Two-electron density-matrix bounds for the ketenyl radical (HCCO) with C2–O at 2.4 Å, (9e, 8o)

The model geometry is linear, with these bond lengths in Å: C1–C2 1.27; C2–O 1.18; C1–H 1.07. From there C2–O is set to 2.4 Å, the pieces moving rigidly. H is the Coulomb Hamiltonian of 9 electrons in the 8 natural orbitals of a ²B₂ CASSCF/STO-3G solution, with 6 inner orbitals (6 a₁) kept full. This finite model is defined by its integrals in double precision, and its lower bounds say nothing about the continuum.

Orbitals (C2v labels; main atomic weights):
1 (b₁): O 2pπ
2 (b₁), 3 (b₂): π(C1–C2); C1 2p 50%, C2 2p 50%
4 (a₁): σ(C2–O); O 2p 51%, C2 2p 28%
5 (b₂): O 2pπ
6 (a₁): σ*(C2–O); O 2p 49%, C2 2p 28%
7 (b₂), 8 (b₁): π*(C1–C2); C2 2p 50%, C1 2p 50%

The determinant Φ with occupations |22221000⟩ and unpaired spins up lies at −148.7872 hartree. E is H's lowest doublet eigenvalue, in millihartree (mEh) from there, and −E will be called the correlation energy. How closely does each positivity condition bound E, and what does it forbid?

Energy bounds are rounded outwards (lower ones down, upper ones up). The gaps and percentages that follow come from the printed numbers, and are rounded down where marked ≥.

⟨H⟩ is linear in the one- and two-electron density matrices (the moments), so its minimum under conditions that every state obeys is a lower bound, here certified in interval arithmetic. The minimizing moments are called the optimum. With annihilators a, occupations n = a†a and their total N, ⟨B†B⟩ ≥ 0 for any linear combination B of monomials aa (D), a†a† (Q) or a†a (G). For aaa (T1) or a†aa (T2), the three-electron terms cancel in ⟨B†B + BB†⟩ ≥ 0. With S_z = S = 1/2, the sum rules are ⟨X(N↑ − 5)⟩ = ⟨X(N↓ − 4)⟩ = ⟨XS₊⟩ = 0 for X = 1 or a†a. They fix 10 ↑↑, 20 ↑↓ and 6 ↓↓ electron pairs, and 3, 12 and 6 hole pairs. The 840 distinct moments fill blocks of these sizes.
operators | A₁ | A₂ | B₁ | B₂
D, Q, ΔS_z = 0 | 22 | 18 | 12 | 12
D, Q, ΔS_z = ±1 | 7 | 9 | 6 | 6
G, ΔS_z = 0 | 44 | 36 | 24 | 24
G, ΔS_z = ±1 | 22 | 18 | 12 | 12
T1, ΔS_z = ±1/2 | 50 | 54 | 60 | 60
T1, ΔS_z = ±3/2 | 12 | 18 | 13 | 13
T2, ΔS_z = ±1/2 | 166 | 162 | 204 | 204
T2, ΔS_z = ±3/2 | 50 | 54 | 60 | 60

H couples Φ by V = 263 mEh to a function with occupations |22201200⟩ that lies Δ = 266 above it, so those two alone reach about Δ/2 − √(V² + Δ²/4) = −162. Full CI (602 ²B₂ functions) gives a state Ψ with the leading weights |22221000⟩ 0.529, |22201200⟩ 0.203, |22211100⟩ 0.133, |22111110⟩ 0.019, |21211101⟩ 0.019, |20221002⟩ 0.017 and occupations 1.999, 1.881, 1.881, 1.358, 1.000, 0.642, 0.119, 0.119. With such a weight, Φ may lie well above the Hartree–Fock determinant, which would make relative gaps look smaller. Another doublet has practically the same energy, so an optimum may resemble a mixture of states more than Ψ. Ψ proves E ≤ −295.02 and is numerically exact, so a lower bound's gap to that is its own slack. Among cheaper upper bounds, CISD (75 functions) gives −247, CISDT (253 functions) gives −260 and CISDTQ (469 functions) gives −292.1, with excitations counted by orbital occupations.

In the ladder, Pauli caps each spin orbital at one electron. An eigenvalue is the least value of a condition's mean square over B with coefficients of norm 1, and the last column has those below −10⁻⁵ of the next two conditions, at each optimum.
conditions | E ≥ | gap | gap over −E | seconds | eigenvalues
D | −7005 | 6709.98 | 2274% | 0.9 | Q −1.5, G −8.0
D+Pauli | −6890 | 6594.98 | 2235% | 0.7 | Q −1.0, G −6.2
DQ | −2277 | 1981.98 | 672% | 1 | G −2.4, T1 −0.50
DG | −397.4 | 102.38 | 35% | 1.3 | Q −0.30, T1 −0.28
DQG | −320.1 | 25.08 | 8.5% | 1.5 | T1 −0.050, T2 −0.072
DQG+T1 | −303.44 | 8.42 | 2.9% | 3.0 | T2 −0.014
DQG+T2 | −297.60 | 2.58 | 0.87% | 16 | T1 −0.0035
DQG+T1+T2 | −297.26 | 2.24 | 0.76% | 14 | –

D alone lets orbital 1 [O 2pπ] hold 2.25 electrons, and Pauli closes 1.7% of the D gap.

The D+Pauli optimum violates Q, for example on orbitals 2, 3 [π(C1–C2)]. For B = a†₂↑a†₃↑, B†B = (1−n₂↑)(1−n₃↑) = 1 − n₂↑ − n₃↑ + n₂↑n₃↑ has the mean 0.008 in Ψ, but −0.987 in that optimum. In all, Q closes 70% of the D+Pauli gap. Imposing this inequality alone gives E ≥ −6630, or 5.6% of the gain from Q. All of Q on these 2 orbitals gives E ≥ −6395, or 11% of that gain.

The DQ optimum violates G, for example on orbitals 1 [O 2pπ], 3 [π(C1–C2)] and 7 [π*(C1–C2)]. Take B₁ = a†₁↓a₃↓ and B₂ = a†₁↓a₇↓.
rounded mean of | Ψ | DQ
B₁†B₁ = (1−n₁↓)n₃↓ = n₃↓ − n₁↓n₃↓ | 0.000 | −0.207
B₂†B₂ = (1−n₁↓)n₇↓ = n₇↓ − n₁↓n₇↓ | 0.000 | −0.293
B₁†B₂ = (1 − n₁↓)a†₃↓a₇↓ | 0.000 | −0.747
The last column's −0.293 for B₂ is already impossible, and the cross term makes it worse. For B = B₁ + B₂, ⟨B†B⟩ = −0.207 − 0.293 − 2×0.747 = −1.994, against 0.000 in Ψ. In all, G closes 99% of the DQ gap. Imposing this 2×2 block alone gains next to nothing. All of G on these 3 orbitals gives E ≥ −2274, or 0.2% of the gain from G.

The DG optimum violates Q, for example on orbital 1 [O 2pπ]. For B = a†₁↑a†₁↓, B†B = (1−n₁↑)(1−n₁↓) = 1 − n₁↑ − n₁↓ + n₁↑n₁↓ has the rounded mean 0.000 in Ψ, but −0.095 in that optimum. In all, Q closes 76% of the DG gap. Imposing this inequality alone gives E ≥ −390.8, or 8.5% of the gain from Q.

The DQG optimum violates T1, for example on orbitals 4 [σ(C2–O)] and 6 [σ*(C2–O)]. Take B₁ = a₆↑a₄↓a₄↑ and B₂ = a₆↓a₆↑a₄↑ (braces are anticommutators).
rounded mean of | Ψ | DQG
{B₁†, B₁} = n₄↑n₄↓n₆↑ + (1−n₄↑)(1−n₄↓)(1−n₆↑) = 1 − n₄↑ − n₄↓ − n₆↑ + n₄↑n₄↓ + n₄↑n₆↑ + n₄↓n₆↑ | 0.000 | 0.116
{B₂†, B₂} = n₄↑n₆↑n₆↓ + (1−n₄↑)(1−n₆↑)(1−n₆↓) | 0.000 | −0.005
{B₁†, B₂} = −[n₄↑n₆↑ − (1−n₄↑)(1−n₆↑)]a†₄↓a₆↓ = (1 − n₄↑ − n₆↑)a†₄↓a₆↓ | 0.000 | 0.066
The last column's −0.005 for B₂ is already impossible, and the cross term makes it worse. For B = B₁ − 2B₂, ⟨B†B + BB†⟩ = 0.116 − 4×0.005 − 4×0.066 = −0.168, against 0.000 in Ψ. In all, T1 closes 66% of the DQG gap. Imposing this 2×2 block alone gives E ≥ −319.8, or 1.8% of the gain from T1. All of T1 on these 2 orbitals gives E ≥ −319.8, or 1.8% of that gain.

The DQG optimum violates T2, for example on orbitals 1 [O 2pπ], 4 [σ(C2–O)], 5 [O 2pπ] and 6 [σ*(C2–O)]. Take B₁ = a†₄↑a₅↓a₁↓ and B₂ = a†₆↑a₅↓a₁↓.
rounded mean of | Ψ | DQG
{B₁†, B₁} = n₁↓(1−n₄↑)n₅↓ + (1−n₁↓)n₄↑(1−n₅↓) = n₄↑ − n₁↓n₄↑ + n₁↓n₅↓ − n₄↑n₅↓ | 0.002 | 0.014
{B₂†, B₂} = n₁↓n₅↓(1−n₆↑) + (1−n₁↓)(1−n₅↓)n₆↑ | 0.003 | 0.014
{B₁†, B₂} = −[n₁↓n₅↓ − (1−n₁↓)(1−n₅↓)]a†₆↑a₄↑ = (1 − n₁↓ − n₅↓)a†₆↑a₄↑ | −0.002 | 0.036
In the last column the cross term's size exceeds the Cauchy–Schwarz limit √(0.014×0.014) = 0.014. For B = B₁ − B₂, ⟨B†B + BB†⟩ = 0.014 + 0.014 − 2×0.036 = −0.044, against 0.009 in Ψ. In all, T2 closes 90% of the DQG gap. Imposing this 2×2 block alone gains next to nothing. All of T2 on these 4 orbitals gives E ≥ −319.0, or 4.9% of the gain from T2.

The DQG+T1 optimum violates T2, for example on orbitals 1 [O 2pπ], 2, 3 [π(C1–C2)] and 7, 8 [π*(C1–C2)]. Take B₁ = a†₃↑a₂↑a₁↓, B₂ = a†₃↓a₂↓a₁↓, B₃ = a†₇↓a₈↓a₁↓ and B₄ = a†₇↑a₈↑a₁↓.
rounded mean of | Ψ | DQG+T1
{B₁†, B₁} = n₁↓n₂↑(1−n₃↑) + (1−n₁↓)(1−n₂↑)n₃↑ = n₃↑ + n₁↓n₂↑ − n₁↓n₃↑ − n₂↑n₃↑ | 0.0540 | 0.0768
{B₂†, B₂} = n₁↓n₂↓(1−n₃↓) + (1−n₁↓)(1−n₂↓)n₃↓ | 0.0503 | 0.0666
{B₃†, B₃} = n₁↓(1−n₇↓)n₈↓ + (1−n₁↓)n₇↓(1−n₈↓) | 0.0540 | 0.0497
{B₄†, B₄} = n₁↓(1−n₇↑)n₈↑ + (1−n₁↓)n₇↑(1−n₈↑) | 0.0501 | 0.0424
{B₁†, B₂} = −[n₁↓ + (1−n₁↓)]a†₂↑a†₃↓a₃↑a₂↓ = −a†₂↑a†₃↓a₃↑a₂↓ | 0.0097 | 0.0148
{B₁†, B₃} = [n₁↓ + (1−n₁↓)]a†₂↑a†₇↓a₈↓a₃↑ = a†₂↑a†₇↓a₈↓a₃↑ | −0.0261 | −0.0277
{B₁†, B₄} = [n₁↓ + (1−n₁↓)]a†₂↑a†₇↑a₈↑a₃↑ = a†₂↑a†₇↑a₈↑a₃↑ | −0.0366 | −0.0471
{B₂†, B₃} = [n₁↓ + (1−n₁↓)]a†₂↓a†₇↓a₈↓a₃↓ = a†₂↓a†₇↓a₈↓a₃↓ | −0.0366 | −0.0475
{B₂†, B₄} = [n₁↓ + (1−n₁↓)]a†₂↓a†₇↑a₈↑a₃↓ = a†₂↓a†₇↑a₈↑a₃↓ | −0.0223 | −0.0253
{B₃†, B₄} = −[n₁↓ + (1−n₁↓)]a†₇↑a†₈↓a₈↑a₇↓ = −a†₇↑a†₈↓a₈↑a₇↓ | 0.0097 | 0.0137
For B = 3B₁ + 3B₂ + 4B₃ + 4B₄, the last column gives ⟨B†B + BB†⟩ = 9×0.0768 + 9×0.0666 + 16×0.0497 + 16×0.0424 + 18×0.0148 − 24×0.0277 − 24×0.0471 − 24×0.0475 − 24×0.0253 + 32×0.0137 = −0.0734, against 0.1709 in Ψ. In all, T2 closes 73% of the DQG+T1 gap. Imposing this 4×4 block alone gains next to nothing. All of T2 on these 5 orbitals gives E ≥ −303.24, or 3.2% of the gain from T2.

The optima's moments, here and above, are uncertified. In this selection, n with no arrow counts both spins, and S is an orbital's spin.
rounded mean of | Ψ | DQG+T1+T2 | DQG+T1 | DQG | DQ
n₁ | 1.999 | 1.493 | 1.484 | 1.459 | 1.000
n₂ | 1.881 | 1.875 | 1.858 | 1.817 | 1.250
n₃ | 1.881 | 1.876 | 1.859 | 1.819 | 1.250
n₄ | 1.358 | 1.366 | 1.397 | 1.461 | 1.307
n₅ | 1.000 | 1.492 | 1.483 | 1.457 | 1.000
n₆ | 0.642 | 0.651 | 0.657 | 0.713 | 1.192
n₇, n₈ | 0.119 | 0.124 | 0.131 | 0.137 | 1.000
a†₆↑a†₆↓a₄↓a₄↑ | −0.364 | −0.358 | −0.348 | −0.317 | 0.000
a†₈↑a†₈↓a₂↓a₂↑ | −0.173 | −0.173 | −0.181 | −0.190 | 0.000
a†₇↑a†₇↓a₃↓a₃↑ | −0.173 | −0.173 | −0.181 | −0.189 | 0.000
S₄·S₅ | −0.066 | −0.033 | −0.029 | −0.029 | 0.000
S₅·S₆ | −0.065 | −0.032 | −0.033 | −0.031 | −0.001

So −297.26 ≤ E ≤ −295.02. CISD provably holds at least 247/320.1 ≥ 77.1% of the correlation energy by DQG, and 247/297.26 ≥ 83.0% by DQG+T1+T2.